Lowest level of a polyomino of 13 squares with hard, attractive and free walls

· A B C · ·
· D E F G H
I J K L M ·

In the union of these 13 unit squares, a particle has the energy ∫|∇ψ|² + ∮αψ², so that ∂ψ/∂n + αψ = 0 on the boundary. Here α = 0 (free, or Neumann) along the right of M; α = −2 along the right of C and the top of GH; and α = ∞ (hard, ψ = 0) on every other wall. Bound the lowest eigenvalue λ, in the continuum, and decide its sign. Also bound s = ∫ψ² over the walls with α = −2, for the normalized ground state.

Bounds are rounded outwards (lower ones down, upper ones up). Gaps and the bounds on s come from the printed numbers.

Along a straight run of squares, the energy per unit probability is at least the lowest level of an interval with the same length and end coefficients.

direction | runs | length | α at the ends | level ≥
along x | ABC | 3 | −2, ∞ | −4.000
along x | DEFGH | 5 | ∞, ∞ | 0.394
along x | IJKLM | 5 | 0, ∞ | 0.098
along y | ADJ, BEK, CFL | 3 | ∞, ∞ | 1.096
along y | GM | 2 | −2, ∞ | −3.995
along y | H | 1 | −2, ∞ | −3.668
along y | I | 1 | ∞, ∞ | 9.869

No square's two runs are cheaper than M's, so slicing gives λ ≥ −3.897.

From above, try a piecewise bilinear ψ with these corner values:

 ·  0  0  0  0  ·  ·
 ·  0  0  1 10 20  0
 0  0  0  1  3  0  0
 0  0  0  0  0  0  ·

Summed over A to M, ∫|∇ψ|² = (0 + 4 + 384 + 0 + 6 + 304 + 1336 + 1600 + 0 + 0 + 4 + 34 + 36)/6 = 618 and ∫ψ² = (0 + 4 + 444 + 0 + 12 + 646 + 3076 + 1600 + 0 + 0 + 4 + 52 + 36)/36 = 979/6. The integral of ψ² is 400 where α = −2. So λ ≤ −1092/979 ≤ −1.115.

Hersch's method gives each shared edge its own number p, and adds p∫ψ² over that edge to the energy on one side and −p∫ψ² on the other, which changes nothing in total. Each square then separates into intervals with these Robin coefficients at their ends (α at walls), and λ is at least the lowest square's level. The table gives each interval's two coefficients and its ground state, with rounded constants and coordinates measured within the square, and adds up the exact levels, each rounded down.

square | x ends: ground state | y ends: ground state | level ≥
A | (∞, −1.9): sinh(1.80x) | (−0.6, ∞): sin(1.05(1−y)) | −3.236 + 1.108 = −2.128
B | (1.9, −2): cosh(2.00x + 1.8) | (−0.3, ∞): sin(1.35(1−y)) | −4.008 + 1.829 = −2.179
C | (2, −2): exp(2x) | (−0.3, ∞): sin(1.35(1−y)) | −4.000 + 1.829 = −2.171
D | (∞, −1.9): sinh(1.80x) | (0.6, 0.6): cos(1.04y − 0.52) | −3.236 + 1.089 = −2.147
E | (1.9, −1.7): sinh(1.69x + 1.4) | (0.5, 0.3): cos(0.861y − 0.53) | −2.868 + 0.741 = −2.127
F | (1.7, −1.9): cosh(1.90x + 1.4) | (1.8, 0.3): cos(1.22y − 0.98) | −3.629 + 1.482 = −2.147
G | (1.9, 0.5): cos(1.32x − 0.96) | (1.7, −2): cosh(2.01y + 1.2) | 1.751 − 4.024 = −2.273
H | (−0.5, ∞): sin(1.17(1−x)) | (∞, −2): sinh(1.92y) | 1.358 − 3.668 = −2.310
I | (∞, −3.4): sinh(3.39x) | (∞, ∞): sin(πy) | −11.508 + 9.869 = −1.639
J | (3.4, −1.8): sinh(1.77x + 0.58) | (∞, −0.6): sin(1.05y) | −3.123 + 1.108 = −2.015
K | (1.8, −1.9): cosh(1.90x + 1.8) | (∞, −0.5): sin(1.17y) | −3.619 + 1.358 = −2.261
L | (1.9, −0.3): sin(0.813x + 0.40) | (∞, −1.8): sinh(1.68y) | 0.660 − 2.819 = −2.159
M | (0.3, 0): cos(0.522(1−x)) | (∞, −1.7): sinh(1.55y) | 0.272 − 2.418 = −2.146

Hence λ ≥ −2.310, set by H. Subdividing tightens this. Each row below uses the optimal p on its grid for the lower bound, and Rayleigh–Ritz with piecewise biquadratic functions for the upper one. The best trial state's kinetic energy is 5.57. Graded parts grow as 1:3:5:… from both ends.

parts per side | numbers p | functions | lower | upper | gap/kinetic energy | time
1 | 17 | 41 | −2.269 | −2.030 | 4.3% | 7 ms
2 equal | 86 | 187 | −2.222 | −2.120 | 1.8% | 20 ms
4 graded | 380 | 791 | −2.181 | −2.143 | 0.68% | 40 ms
8 graded | 1592 | 3247 | −2.164 | −2.149 | 0.27% | 0.1 s
16 graded | 6512 | 13151 | −2.1567 | −2.1514 | 0.095% | 0.7 s

The attraction pulls λ below zero, which the bilinear trial state is the first to prove.

If α = −2 is changed to β, the old ground state shows that the new level is at most −2.1514 + (β + 2)s.

β | lower | upper | hence
−3 | −7.0442 | −7.0408 | s ≤ 4.90
−2.2 | −2.9715 | −2.9649 | s ≤ 4.11
−1.8 | −1.4305 | −1.4211 | s ≥ 3.60
−1 | 0.591 | 0.606 | s ≥ 2.74

The best biquadratic trial state has s = 3.86, with 94.5% along the top of GH and 5.5% along the right of C.